Power iteration with two-sided bounds for hard-core bosons on a sawtooth ring of four triangles

The bonds ⟨ij⟩ are 1–2, 1–3, 1–7, 1–8, 2–3, 3–4, 3–5, 4–5, 5–6, 5–7, 6–7, 7–8. N bosons, at most one to a site, have H = Σ [V nᵢnⱼ − t(bᵢ†bⱼ + bⱼ†bᵢ)]. Enclose the lowest eigenvalue E₀ for
  (a) N = 2; t = 1; V = 3
  (b) N = 2; t = 1; V = 6
  (c) N = 2; t = 1; V = −4

Bounds are rounded outwards (lower ones down, upper ones up). Percentages come from the rounded numbers as printed.

(a) No off-diagonal element is positive, so by Perron–Frobenius some ground state is nonnegative and has every symmetry. Up to the site permutations (1 3 5 7)(2 4 6 8) and (1 3)(4 8)(5 7), the amplitudes (with their weights) are ψ₁ on 11000000 (8), ψ₂ on 10100000 (4), ψ₃ on 10010000 (8), ψ₄ on 10001000 (2), ψ₅ on 01010000 (4), ψ₆ on 01000100 (2). The weight w counts the configurations that share an amplitude. H is symmetric for the squared norm Σ wψ², and ⟨H⟩ = Σ wψ(Hψ)/Σ wψ². On the amplitudes, H acts as
  (Hψ)₁ = 2ψ₁ − ψ₂ − ψ₃ − ψ₅
  (Hψ)₂ = −2ψ₁ + 3ψ₂ − 2ψ₃ − 2ψ₄
  (Hψ)₃ = −ψ₁ − ψ₂ − ψ₃ − ψ₄ − ψ₅ − ψ₆
  (Hψ)₄ = −4ψ₂ − 4ψ₃
  (Hψ)₅ = −2ψ₁ − 2ψ₃
  (Hψ)₆ = −4ψ₃

For any positive ψ, E₀ lies between the least and the greatest ratio Hψ/ψ (Collatz–Wielandt), taken entry by entry. A well-chosen constant minus H amplifies the ground state. Apply 2 − H repeatedly, removing common factors. Each row gives valid bounds, rounded outwards, with the first entry that sets each, and the best are kept:
ψ | Hψ | least ratio | greatest ratio
(1, 1, 1, 1, 1, 1) | (−1, −3, −6, −8, −4, −4) | −8.0000 (ψ₄) | −1.0000 (ψ₁)
(3, 5, 8, 10, 6, 6) | (−13, −27, −38, −52, −22, −32) | −5.4000 (ψ₂) | −3.6666 (ψ₅)
(19, 37, 54, 72, 34, 44) | (−87, −179, −260, −364, −146, −216) | −5.0556 (ψ₄) | −4.2941 (ψ₅)
(125, 253, 368, 508, 214, 304) | (−585, −1243, −1772, −2484, −986, −1472) | −4.9131 (ψ₂) | −4.6074 (ψ₅)
The last ψ has ⟨H⟩ = −11322420/2348572 ≤ −4.8209.

Hence −4.9131 ≤ E₀ ≤ −4.8209, a gap of 1.9% of the trial energy's depth below the best unsymmetrized configuration (at 0). Numerically (uncertified) E₀ ≈ −4.8226, so the lower bound has 98% of the slack.

(b) Now
  (Hψ)₁ = 5ψ₁ − ψ₂ − ψ₃ − ψ₅
  (Hψ)₂ = −2ψ₁ + 6ψ₂ − 2ψ₃ − 2ψ₄
  (Hψ)₃ = −ψ₁ − ψ₂ − ψ₃ − ψ₄ − ψ₅ − ψ₆
  (Hψ)₄ = −4ψ₂ − 4ψ₃
  (Hψ)₅ = −2ψ₁ − 2ψ₃
  (Hψ)₆ = −4ψ₃

Apply 4 − H repeatedly:
ψ | Hψ | least ratio | greatest ratio
(1, 1, 1, 1, 1, 1) | (2, 0, −6, −8, −4, −4) | −8.0000 (ψ₄) | 2.0000 (ψ₁)
(1, 2, 5, 6, 4, 4) | (−6, −12, −22, −28, −12, −20) | −6.0000 (ψ₁) | −3.0000 (ψ₅)
(5, 10, 21, 26, 14, 18) | (−20, −44, −94, −124, −52, −84) | −4.7693 (ψ₄) | −3.7142 (ψ₅)
(20, 42, 89, 114, 54, 78) | (−85, −194, −397, −524, −218, −356) | −4.6191 (ψ₂) | −4.0370 (ψ₅)
(165, 362, 753, 980, 434, 668) | (−724, −1624, −3362, −4460, −1836, −3012) | −4.5511 (ψ₄) | −4.2304 (ψ₅)
The last ψ has ⟨H⟩ = −39512848/8844720 ≤ −4.4673.

Hence −4.5511 ≤ E₀ ≤ −4.4673, a gap of 1.9% of the trial energy's depth below the best unsymmetrized configuration (at 0). Numerically E₀ ≈ −4.4690, so the lower bound has 98% of the slack.

(c) Now
  (Hψ)₁ = −5ψ₁ − ψ₂ − ψ₃ − ψ₅
  (Hψ)₂ = −2ψ₁ − 4ψ₂ − 2ψ₃ − 2ψ₄
  (Hψ)₃ = −ψ₁ − ψ₂ − ψ₃ − ψ₄ − ψ₅ − ψ₆
  (Hψ)₄ = −4ψ₂ − 4ψ₃
  (Hψ)₅ = −2ψ₁ − 2ψ₃
  (Hψ)₆ = −4ψ₃

Apply −H repeatedly:
ψ | Hψ | least ratio | greatest ratio
(1, 1, 1, 1, 1, 1) | (−8, −10, −6, −8, −4, −4) | −10.0000 (ψ₂) | −4.0000 (ψ₅)
(4, 5, 3, 4, 2, 2) | (−30, −42, −20, −32, −14, −12) | −8.4000 (ψ₂) | −6.0000 (ψ₆)
(15, 21, 10, 16, 7, 6) | (−113, −166, −75, −124, −50, −40) | −7.9048 (ψ₂) | −6.6666 (ψ₆)
(113, 166, 75, 124, 50, 40) | (−856, −1288, −568, −964, −376, −300) | −7.7742 (ψ₄) | −7.5000 (ψ₆)
(214, 322, 142, 241, 94, 75) | (−1628, −2482, −1088, −1856, −712, −568) | −7.7081 (ψ₂) | −7.5733 (ψ₆)
The last ψ has ⟨H⟩ = −8467424/1105172 ≤ −7.6616.

Hence −7.7081 ≤ E₀ ≤ −7.6616, a gap of 1.3% of the trial energy's depth below the best unsymmetrized configuration (at −4). Numerically E₀ ≈ −7.6623, so the lower bound has 98% of the slack.